A quantum Hall bilayer at total filling 1 of bilayer graphene's N = 2 Landau level, with bare Coulomb repulsion

Spin-polarized electrons, half in each of two infinite planes, are confined to bilayer graphene's N = 2 Landau level, at total filling ν = 1, with no tunnelling. Lengths are in magnetic lengths ℓ, and energies in e²/ℓ. The pair potential is v(r) = 1/r, with transform v̂(k) = 2π/k. The level's form factor is F = 1 − (1/2)x + (1/16)x², with x = k². Between the layers it is v_o = v(√(r² + d²)), for separations d = 0.5, 1.5 and 5. We bound ε, the least interaction energy per particle less the uniform mean field, in this projected model.

Bounds are rounded outwards: lower ones and their terms down, and upper ones (the trial states' energies) up. Gaps and percentages come from the printed numbers.

A particle has on average aₘ ≥ 0 partners of relative angular momentum m in its own layer, and bₘ ≥ 0 in the other. The guiding centres Rⱼ have three nonnegative structure factors s = ⟨|Σⱼσⱼ exp(ik·Rⱼ)|²⟩/N, averaged over angles. In s₊, σ = 1 and the mean density's peak is removed; in s₋, σ = ±1 by layer; and in sₓ, σ flips the layer. With [f] = ∫s f exp(−x/2) dx, x = k² and Laguerre's Lₘ(x),

aₘ = 1 − 2(−1)ᵐ + ([Lₘ]₊ + [Lₘ]₋)/2, bₘ = 1 + ([Lₘ]₊ − [Lₘ]₋)/2, [Lₘ]ₓ = (−1)ᵐ(2 − bₘ).

The last relation holds because swapping a pair's labels is, by the statistics, swapping its positions. Likewise aₘ = 0 for even m. With U_± = F²(v̂ ± v̂_o)/(8π), ε = ε₀ + ([U₊]₊ + [U₋]₋)/2, where ε₀ = −½∫(U₊ + U₋) exp(−x/2) dx = −0.3746, rounded down. Since s ≥ 0, any W ≤ U has [W] ≤ [U], and any Y ≥ 0 has [Y] ≥ 0. A certificate is a W whose moment the constraints bound from below. Interval arithmetic proves each inequality for all x > 0.

d = 0.5.
W₊ = −0.001811L₀ − 0.00003L₁ + 0.002009L₂ + 0.000013L₃ + 0.002344L₄ − 0.0000035L₅ + 0.0011305L₆ + 0.000506L₇ = 0.004158 − 0.0237105x + 0.0436605x²/2 − 0.049674x³/6 + 0.036994x⁴/24 − 0.0174055x⁵/120 + 0.0046725x⁶/720 − 0.000506x⁷/5040 ≤ U₊
W₋ = −0.001781L₀ + 0.00003L₁ + 0.002026L₂ − 0.000013L₃ + 0.002357L₄ + 0.0000035L₅ + 0.0009985L₆ + 0.000515L₇ = 0.004136 − 0.0230845x + 0.0419565x²/2 − 0.047445x³/6 + 0.035377x⁴/24 − 0.0168095x⁵/120 + 0.0046035x⁶/720 − 0.000515x⁷/5040 ≤ U₋
Y = 0.00003L₀ − 0.00006L₁ + 0.000017L₂ + 0.000026L₃ + 0.000013L₄ − 0.000007L₅ − 0.000009L₆ − 0.000009L₇ = 0.000001 + 0.000048x − 0.000221x²/2 + 0.000487x³/6 − 0.000472x⁴/24 + 0.00025x⁵/120 − 0.000072x⁶/720 + 0.000009x⁷/5040 ≥ 0

x | 0.5 | 1 | 2 | 3.4 | 3.5 | 5.4 | 9.1 | 15
U₊ | 0.3528 | 0.1271 | 0.0165 | 0.0001 | 0.00005 | 0.0021 | 0.2675 | 4.224
W₊ | −0.0032 | −0.0046 | −0.0018 | 0.0001 | 0.00004 | 0.0012 | 0.0427 | 1.275
U₋ | 0.0617 | 0.0311 | 0.0056 | 0.00004 | 0.00002 | 0.0011 | 0.1705 | 3.159
W₋ | −0.0031 | −0.0045 | −0.0019 | 0.00004 | 0.00001 | 0.0011 | 0.0420 | 1.311
Y | 6×10⁻⁶ | 2×10⁻⁶ | 0.0001 | 0.0003 | 0.0003 | 0.0004 | 0.00004 | 0.0022

So [W₊]₊ + [W₋]₋ − [Y]ₓ = 0.012302 − 0.008316ν + 0.000123b₆ + 0.001021a₇, and ε ≥ −0.3746 + 0.0019 = −0.3727.

d = 1.5.
W₊ = −0.00175L₀ + 0.0021L₂ + 0.00245L₄ + 0.00115L₆ + 0.0006L₇ = 0.00455 − 0.0251x + 0.04665x²/2 − 0.0538x³/6 + 0.0407x⁴/24 − 0.0195x⁵/120 + 0.00535x⁶/720 − 0.0006x⁷/5040 ≤ U₊
W₋ = W₊ ≤ U₋

x | 0.5 | 1 | 2 | 3.4 | 5.3 | 7 | 10 | 15
U₊ | 0.2790 | 0.0968 | 0.0124 | 0.0001 | 0.0012 | 0.0305 | 0.4037 | 3.703
W₊ | −0.0032 | −0.0047 | −0.0017 | 0.0001 | 0.0010 | 0.0129 | 0.0678 | 1.365
U₋ | 0.1355 | 0.0615 | 0.0097 | 0.0001 | 0.0012 | 0.0293 | 0.3967 | 3.681

So [W₊]₊ + [W₋]₋ = 0.0134 − 0.0091ν + 0.0012a₇, and ε ≥ −0.3746 + 0.0021 = −0.3725.

d = 5.
W₊ = −0.0017L₀ + 0.0021L₂ + 0.0024L₄ + 0.00115L₆ + 0.0006L₇ = 0.00455 − 0.0249x + 0.04635x²/2 − 0.0536x³/6 + 0.04065x⁴/24 − 0.0195x⁵/120 + 0.00535x⁶/720 − 0.0006x⁷/5040 ≤ U₊
W₋ = W₊ ≤ U₋

x | 0.5 | 1 | 2 | 3.4 | 5.3 | 6.5 | 10 | 15
U₊ | 0.2133 | 0.0796 | 0.0111 | 0.0001 | 0.0012 | 0.0150 | 0.4002 | 3.692
W₊ | −0.0031 | −0.0046 | −0.0017 | 0.00004 | 0.0012 | 0.0085 | 0.0673 | 1.341
U₋ | 0.2012 | 0.0786 | 0.0110 | 0.0001 | 0.0012 | 0.0150 | 0.4002 | 3.692

So [W₊]₊ + [W₋]₋ = 0.0134 − 0.0091ν + 0.0012a₇, and ε ≥ −0.3746 + 0.0021 = −0.3725.

Upper bounds come from Hartree–Fock states. In a coherent one every electron is in the layers' even superposition, and in a staggered one each layer has its own shifted copy of the pattern.

State | d = 0.5 | d = 1.5 | d = 5
coherent uniform occupation | −0.331 | −0.287 | −0.232
staggered stripes | −0.315 (period 4.8) | −0.313 (period 4.4) | −0.313 (period 4.3)
staggered triangular Wigner crystal | −0.323 | −0.323 | −0.323
staggered square Wigner crystal | −0.323 | −0.323 | −0.323
staggered square crystal of 2-particle bubbles | −0.318 | −0.315 | −0.314

Optimized lower bounds follow, first from the pair constraints up to a given m, and last with one group of them left out.

Constraints | d = 0.5 | d = 1.5 | d = 5 | Time
s ≥ 0 alone | −0.375 | −0.375 | −0.375 | –
m ≤ 1 | −0.375 | −0.375 | −0.375 | 0.09 s
m ≤ 3 | −0.375 | −0.375 | −0.375 | 0.1 s
m ≤ 5 | −0.375 | −0.375 | −0.375 | 0.1 s
m ≤ 7 | −0.373 | −0.373 | −0.373 | 0.3 s
m ≤ 11 | −0.373 | −0.373 | −0.373 | 0.3 s
m ≤ 15 | −0.373 | −0.373 | −0.373 | 0.6 s
m ≤ 19 | −0.373 | −0.373 | −0.373 | 0.8 s
m ≤ 19 without the statistics' zeros | −0.373 | −0.373 | −0.373 | –
m ≤ 18 without aₘ ≥ 0 | −0.373 | −0.373 | −0.373 | –
m ≤ 19 without bₘ ≥ 0 | −0.373 | −0.373 | −0.373 | –
m ≤ 19 without sₓ ≥ 0 | −0.373 | −0.373 | −0.373 | –

With gaps relative to the best trial energy:
At d = 0.5, −0.3727 ≤ ε ≤ −0.331 (13%).
At d = 1.5, −0.3725 ≤ ε ≤ −0.323 (15%), so the coherent uniform state (Halperin's 111) isn't the ground state.
At d = 5, −0.3725 ≤ ε ≤ −0.323 (15%), so the coherent uniform state (Halperin's 111) isn't the ground state.

The first amplitudes at the relaxations' optima are uncertified, and 0 means under 0.0005.

m | 0 | 1 | 2 | 3 | 4 | 5 | 6 | 7
pseudopotential Vₘ in a layer | 0.611 | 0.471 | 0.386 | 0.303 | 0.276 | 0.235 | 0.211 | 0.194
d = 0.5, Vₘ across | 0.510 | 0.413 | 0.346 | 0.292 | 0.259 | 0.230 | 0.209 | 0.193
d = 0.5, aₘ | 0 | 0.17 | 0 | 4.68 | 0 | 1.44 | 0 | 0
d = 0.5, bₘ | 0.81 | 1.84 | 0.07 | 0.66 | 1.26 | 2.42 | 0 | 1.72
d = 1.5, Vₘ across | 0.373 | 0.323 | 0.284 | 0.254 | 0.230 | 0.211 | 0.196 | 0.183
d = 1.5, aₘ | 0 | 0.17 | 0 | 4.70 | 0 | 1.36 | 0 | 0
d = 1.5, bₘ | 0.70 | 2.15 | 0.01 | 0.35 | 1.31 | 2.04 | 1.00 | 1.18
d = 5, Vₘ across | 0.177 | 0.168 | 0.161 | 0.154 | 0.148 | 0.143 | 0.138 | 0.133
d = 5, aₘ | 0 | 0.17 | 0 | 4.70 | 0 | 1.36 | 0 | 0
d = 5, bₘ | 0.54 | 2.27 | 0.63 | 0.19 | 0.68 | 1.11 | 1.56 | 1.23